Three proposed lower bounds for three attracting masses, 1, 2 and 2

In the 3D continuum (ħ = 1), three particles with masses 1, 2 and 2 have
H = p₁²/2 + p₂²/4 + p₃²/4 − 1/r₁₂ − 3/r₁₃ − 2/r₂₃.
E is the bottom of the spectrum at zero total momentum, with no exchange symmetry imposed.
Test these claims.
(a) Give the pairs 3/5, 3/5 and 4/5 of their own relative kinetic energy, which divides their ground states by those numbers: E ≥ −(1/3)/(3/5) − 3/(3/5) − 2/(4/5).
(b) With reduced masses 2/3, 2/3 and 1, no pair can lie below its own ground state, so E ≥ −1/3 − 3 − 2.
(c) The local energy of exp(−r₁₂/3 − r₁₃ − r₂₃) is at least its value for a large triangle, where the 1/r terms vanish and no cosine exceeds 1: E ≥ (−1/3 − 3 − 2 − 4/3 − 2/3 − 2)/4.

Final and intermediate bounds are rounded outwards (lower ones down, upper ones up), with their coefficients rounded in the safe direction. Gaps come from the printed bounds.

1. A trial state. Any state's mean energy bounds E from above. Put r₁₂ = x + y, r₁₃ = x + z, r₂₃ = y + z, with volume r₁₂r₁₃r₂₃ dx dy dz. For the weight exp(−αx − βy − γz), let Π = αβγ. In units of 1/Π³, the overlap (the integral of 1) is 2(α + β + γ)(αβ + αγ + βγ) − 4Π, and the integral of 1/r₁₂ is 2α²β² + (α + β + γ)Π. By parts, ψ = e^(−F) has ⟨p²⟩ = ⟨∇²F⟩/2. Take ψ = exp(−r₁₂/2 − r₁₃ − r₂₃).
ψ² has (α, β, γ) = (3, 3, 4), Π = 36 and overlap 2·10·33 − 4·36 = 516. 1/r₁₂ gives 2·9² + 360 = 522, 1/r₁₃ gives 2·12² + 360 = 648 and 1/r₂₃ gives 2·12² + 360 = 648.
Then p₁² gives (1/2)·522 + 648 = 909, p₂² gives (1/2)·522 + 648 = 909 and p₃² gives 648 + 648 = 1296. The kinetic energy is (1/2)·909 + (1/4)·909 + (1/4)·1296 = 4023/4 and the net attraction is 522 + 3·648 + 2·648 = 3762.
Multiplying the exponents by λ gives ⟨H⟩ ≤ 1.9492λ² − 7.2906λ. At λ ≈ 1.870, E ≤ −7.2906²/(4·1.9492) ≤ −6.817.

2. A bound that holds. Each of these momenta is conjugate to its pair's separation, and is squared using p₁ + p₂ + p₃ = 0:
k₁₂ = p₁/2 − p₂/2, k₁₂² = p₁²/2 + p₂²/2 − p₃²/4
k₁₃ = 0.7p₁ − 0.3p₃, k₁₃² = 0.7p₁² − 0.21p₂² + 0.3p₃²
k₂₃ = 0.7p₂ − 0.3p₃, k₂₃² = −0.21p₁² + 0.7p₂² + 0.3p₃²
The kinetic energy is at least 0.242k₁₂² + 0.655k₁₃² + 0.38k₂₃², term by term:
p₁²: (1/2)·0.242 + 0.7·0.655 − 0.21·0.38 ≤ 1/2
p₂²: (1/2)·0.242 − 0.21·0.655 + 0.7·0.38 ≤ 1/4
p₃²: −(1/4)·0.242 + 0.3·0.655 + 0.3·0.38 = 1/4
As ak² − g/r ≥ −g²/(4a), E ≥ −(1/0.242 + 9/0.655 + 4/0.38)/4 ≥ −7.100.

3. The claims.
(a) comes to −8.056 (rounded down), and is sound. At zero total momentum the pairs' kinetic energies add up to the total with the weights (mᵢ + mⱼ)/5, which are 3/5, 3/5 and 4/5.
(b) comes to −5.334 (rounded down), and is false: the trial state lies at least 1.483 below it. At zero total momentum the pairs' kinetic energies add up to the total only with the weights (mᵢ + mⱼ)/5, which are 3/5, 3/5 and 4/5.
(c) comes to −2.334 (rounded down), and is false: the trial state lies at least 4.483 below it. Those exponents are half the cusp values, so −1/(2r₁₂) − 3/(2r₁₃) − 1/r₂₃ is left over and the local energy has no lower bound.

Result: −7.100 ≤ E ≤ −6.817. Relative to the trial state's total binding, 6.817, the gaps are 4.2% (shared kinetic energy) and 18.2% (claim (a)).